Free energy of a mixed-spin Heisenberg cluster of six sites

Quantum spins a, d, f of size 1/2 and b, c, e of size 1 have H = ΣJ S·S′ = a·e + b·d + c·d + 2 (a·f + b·c + b·e + c·e). With ħ and Boltzmann's constant 1, bound F = −T ln Z at T = 3.

Bounds are rounded outwards (lower ones down, upper ones up), and the gaps between them come from the printed numbers.

There are 2³ × 3³ = 216 states. With X = S(S + 1) = 3/4 and 2, the means mₙ of Hⁿ over them are m₁ = 0, m₂ = ΣJ²XX′/3 = (3×(3/4)×2 + 4×(3/4)² + 3×4×2²)/3 = 73/4 and, with two triangles, bcd and bce, m₃ = (2/3)ΣΠ(JX) − ΣJ³XX′/6 = (2/3)(6 + 64) − 105/6 = 175/6. Exact integer traces give the next ones as 33473/48, 307745/144, 6364439/192, 19359557/144.

Adding angular momenta, a·e ≥ −1, 2 a·f ≥ −3/2, 2 (b·c + b·e + c·e) ≥ −6 and d·(b + c) ≥ −3/2, so H ≥ −10. Parallel spins give the ceiling 8.

Z/216 is the mean over the spectrum of φ(x) = exp(−(1/3)x), whose derivatives alternate in sign. A Gauss, Radau or Lobatto rule replaces the spectrum by a few weighted nodes with the same first K moments. It fixes none, one or both of those two ends as nodes, and the others are the roots of an orthogonal polynomial. By Hermite's remainder it overestimates Z if it has a node at −10, and otherwise underestimates it.
K = 2: Radau gives (73/473) φ(−10) + (400/473) φ(73/40) ≈ 4.3262 + 0.4603, so F ≥ −20.824.
   Radau gives (256/329) φ(−73/32) + (73/329) φ(8) ≈ 1.665 + 0.015, so F ≤ −17.682.
K = 3: Lobatto gives 0.060566 φ(−10) + 0.76238 φ(−788/741) + 0.17705 φ(8) ≈ 1.698 + 1.087 + 0.012, so F ≥ −19.212.
   Gauss, from the roots of 876x² − 1400x − 15987, gives 0.5919 φ(−3.547) + 0.4081 φ(5.145) ≈ 1.931 + 0.073, so F ≤ −18.211.
K = 4: Radau, from the roots of x² − 3.379x − 15.00, gives 0.02736 φ(−10) + 0.6484 φ(−2.536) + 0.3242 φ(5.915) ≈ 0.767 + 1.510 + 0.045, so F ≥ −18.654.
   Radau, from the roots of 346524x² + 910056x − 2984629, gives 0.41542 φ(−4.5283) + 0.45844 φ(1.902) + 0.12614 φ(8) ≈ 1.8794 + 0.2432 + 0.0088, so F ≤ −18.396.
K = 5: Lobatto, from the roots of x² + 0.708465x − 10.6525, gives 0.01262 φ(−10) + 0.50705 φ(−3.6372) + 0.3692 φ(2.929) + 0.1111 φ(8) ≈ 0.354 + 1.704 + 0.139 + 0.008, so F ≥ −18.499.
   Gauss, from the roots of x³ − 1.5435x² − 35.744x − 0.99796, gives 0.28744 φ(−5.241) + 0.48942 φ(−0.02795) + 0.22314 φ(6.812) ≈ 1.649 + 0.494 + 0.023, so F ≤ −18.444.
K = 6: Radau, from the roots of x³ − 3.4304x² − 29.368x + 27.305, gives 0.006001 φ(−10) + 0.3769 φ(−4.482) + 0.4205 φ(0.8645) + 0.1966 φ(7.048) ≈ 0.168 + 1.679 + 0.315 + 0.019, so F ≥ −18.466.
   Radau, from the roots of x³ + 2.4785x² − 25.182x − 35.639, gives 0.2007 φ(−5.772) + 0.4767 φ(−1.334) + 0.2332 φ(4.628) + 0.08940 φ(8) ≈ 1.374 + 0.744 + 0.050 + 0.006, so F ≤ −18.455.

Twenty traces took 0.02 s. Gaps are relative to −T ln 216 − F, which is 2.33 at the last row's midpoint.
K | F ≥ | F ≤ | gap
6 | −18.4653 | −18.4555 | 0.42%
7 | −18.4596 | −18.4579 | 0.073%
8 | −18.45868 | −18.45841 | 0.012%
9 | −18.458501 | −18.458469 | 0.0014%
10 | −18.4584832 | −18.4584791 | 0.00018%
11 | −18.45848100 | −18.45848051 | 2.1×10⁻⁵%
For the lower bound at K = 6, the bond-by-bond floor −33/2 gives −18.4808, and the floor −7.95 from a certified diagonalization gives −18.4619.

The susceptibility has χT = tr M²e^(−H/T)/Z, with M = ΣSᶻ. The same rules bound that trace, on the spectrum weighted by M², and it is divided by the opposite bound on Z. The mean of M² over all states is ΣX/3 = 11/4, that of M²H is (2/9)ΣJXX′ = 79/12, and higher powers of H give 1031/16, 17009/48, 5211971/1728, 5799301/288. With K = 12:
T | F ≥ | F ≤ | χT ≥ | χT ≤
12 | −65.225 | −65.224 | 2.256 | 2.257
6 | −33.601 | −33.600 | 1.880 | 1.881
3 | −18.459 | −18.458 | 1.397 | 1.398
3/2 | −11.661 | −11.660 | 0.920 | 0.922
3/4 | −9.03 | −9.01 | 0.47 | 0.52